Necessary and sufficient conditions for the finite-range well r⁶(1 − r²) to bind

In the continuum in three dimensions, H = −∇² − g v(r) (ħ = 1, mass ½), with v(r) = r⁶(1 − r²) for r < 1 and v = 0 beyond. For angular momenta ℓ = 0, 1, 2, 4, 5, 7 and 12, bound the coupling at which the first bound state appears.

Bounds and their coefficients are rounded outwards (lower bounds down, sufficient couplings up). The table of lower bounds and the errors come from the printed numbers.

With t = ln r and λ = ℓ + ½, a sector binds exactly when some w(t), which stands for √r times the radial function, has ∫(w′² + λ²w²) dt < g∫q w² dt, where q = r²v. Hölder's inequality and the sharp Sobolev inequality on the line then require g^p I(p) ≥ C(2λ)^(2p−1), with I(p) = ∫q^p dt and C = p^p Γ(p)²/((p − 1)^(p−1) Γ(2p)) (Glaser–Martin–Grosse–Thirring). p = 1 is Bargmann's condition.

I(1) = ∫₀¹ [r⁷ − r⁹] dr = 1/8 − 1/10 = 1/40 = 0.025, so g ≥ 80λ
I(5/4) ≈ 0.0117676, so g ≥ 90.118λ^(6/5)
I(3/2) ≈ 0.00568321, so g ≥ 80.189λ^(4/3)
I(2) = ∫₀¹ [r¹⁵ − 2r¹⁷ + r¹⁹] dr = 1/16 − 1/9 + 1/20 = 1/720 ≈ 0.00138889, so g ≥ 61.967λ^(3/2)
I(3) = ∫₀¹ [r²³ − 3r²⁵ + 3r²⁷ − r²⁹] dr = 1/24 − 3/26 + 3/28 − 1/30 = 1/10920 ≈ 0.0000915751, so g ≥ 42.840λ^(5/3)
I(4) = ∫₀¹ [r³¹ − 4r³³ + 6r³⁵ − 4r³⁷ + r³⁹] dr = 1/32 − 2/17 + 1/6 − 2/19 + 1/40 = 1/155040 ≈ 6.44995×10⁻⁶, so g ≥ 34.048λ^(7/4)
I(6) = ∫₀¹ [r⁴⁷ − 6r⁴⁹ + 15r⁵¹ − 20r⁵³ + 15r⁵⁵ − 6r⁵⁷ + r⁵⁹] dr = 1/48 − 3/25 + 15/52 − 10/27 + 15/56 − 3/29 + 1/60 = 1/28501200 ≈ 3.50862×10⁻⁸, so g ≥ 26.076λ^(11/6)
p → ∞ is Hardy's bound. q peaks at r ≈ 0.894, where dq/dr = 8r⁷ − 10r⁹ vanishes, and q ≤ 0.08192 gives g ≥ 12.207λ².

The resulting lower bounds on g are:
ℓ | p = 1 | 5/4 | 3/2 | 2 | 3 | 4 | 6 | ∞
0 | 40.0 | 39.2 | 31.8 | 21.9 | 13.4 | 10.1 | 7.31 | 3.05
1 | 120 | 146.5 | 137 | 113 | 84.2 | 69.2 | 54.8 | 27.4
2 | 200 | 270 | 272.0 | 244 | 197 | 169 | 139 | 76.2
4 | 360 | 547 | 595 | 591 | 525 | 473 | 410 | 247
5 | 440 | 697 | 778 | 799 | 734 | 672 | 593 | 369
7 | 600 | 1011 | 1177 | 1272 | 1231 | 1157 | 1048 | 686
12 | 1000 | 1866 | 2326 | 2738 | 2884 | 2829 | 2674 | 1907

Martin's s-wave condition is g² ∫v dr ∫r²v dr ≥ 1. Here ∫v dr = 1/7 − 1/9 = 2/63 ≈ 0.0317460 and ∫r²v dr = 1/9 − 1/11 = 2/99 ≈ 0.0202020, so g ≥ 39.4.

Any trial w gives a sufficient coupling, the left side's integral over the right's. Calogero's has a kink at r = R, and the Sobolev optimizers are smooth.
ℓ = 0: √min(r/R, R/r) with R = 0.83 gives 1/0.022334, or 44.8. √sech(ln(r/0.8)) gives (3π/8)/0.0246977, or 47.8.
ℓ = 1: min(r/R, R/r)^(3/2) with R = 0.84 gives 3/0.018360, or 164. √sech(3 ln(r/0.82)) gives (9π/8)/0.0229377, or 154.1.
ℓ = 2: min(r/R, R/r)^(5/2) with R = 0.85 gives 5/0.015541, or 322. √sech(5 ln(r/0.83)) gives (15π/8)/0.0207640, or 283.7.
ℓ = 4: min(r/R, R/r)^(9/2) with R = 0.86 gives 9/0.011818, or 762. √sech(9 ln(r/0.85)) gives (27π/8)/0.0168931, or 627.7.
ℓ = 5: min(r/R, R/r)^(11/2) with R = 0.86 gives 11/0.010527, or 1045. sech(11 ln(r/0.84)/2) gives (44/3)/0.0176135, or 832.7.
ℓ = 7: min(r/R, R/r)^(15/2) with R = 0.86 gives 15/0.0085914, or 1746. sech(15 ln(r/0.85)/2) gives 20/0.0151559, or 1319.7.
ℓ = 12: min(r/R, R/r)^(25/2) with R = 0.87 gives 25/0.0058343, or 4286. sech²(25 ln(r/0.86)/4) gives 40/0.0134978, or 2964.

A validated node count gives the true thresholds, and relative errors are measured from the middle of its interval. The table has them for the better upper bound and for the best finite p above. Its last columns share out the latter's loss, unless that is negligible, between the two inequalities, in the true state (uncertified).
ℓ | between | upper bound's error | p | its error | Hölder's share | Sobolev's
0 | 43.35 and 43.36 | 3.3% | 1 | 7.7% | 61% | 39%
1 | 149.74 and 149.75 | 2.9% | 5/4 | 2.2% | 89% | 11%
2 | 281.62 and 281.63 | 0.74% | 3/2 | 3.4% | 85% | 15%
4 | 619.90 and 619.91 | 1.3% | 3/2 | 4.0% | 77% | 23%
5 | 825.76 and 825.77 | 0.84% | 2 | 3.2% | 82% | 18%
7 | 1310.21 and 1310.22 | 0.72% | 2 | 2.9% | 81% | 19%
12 | 2943.6 and 2943.7 | 0.69% | 3 | 2.0% | 78% | 22%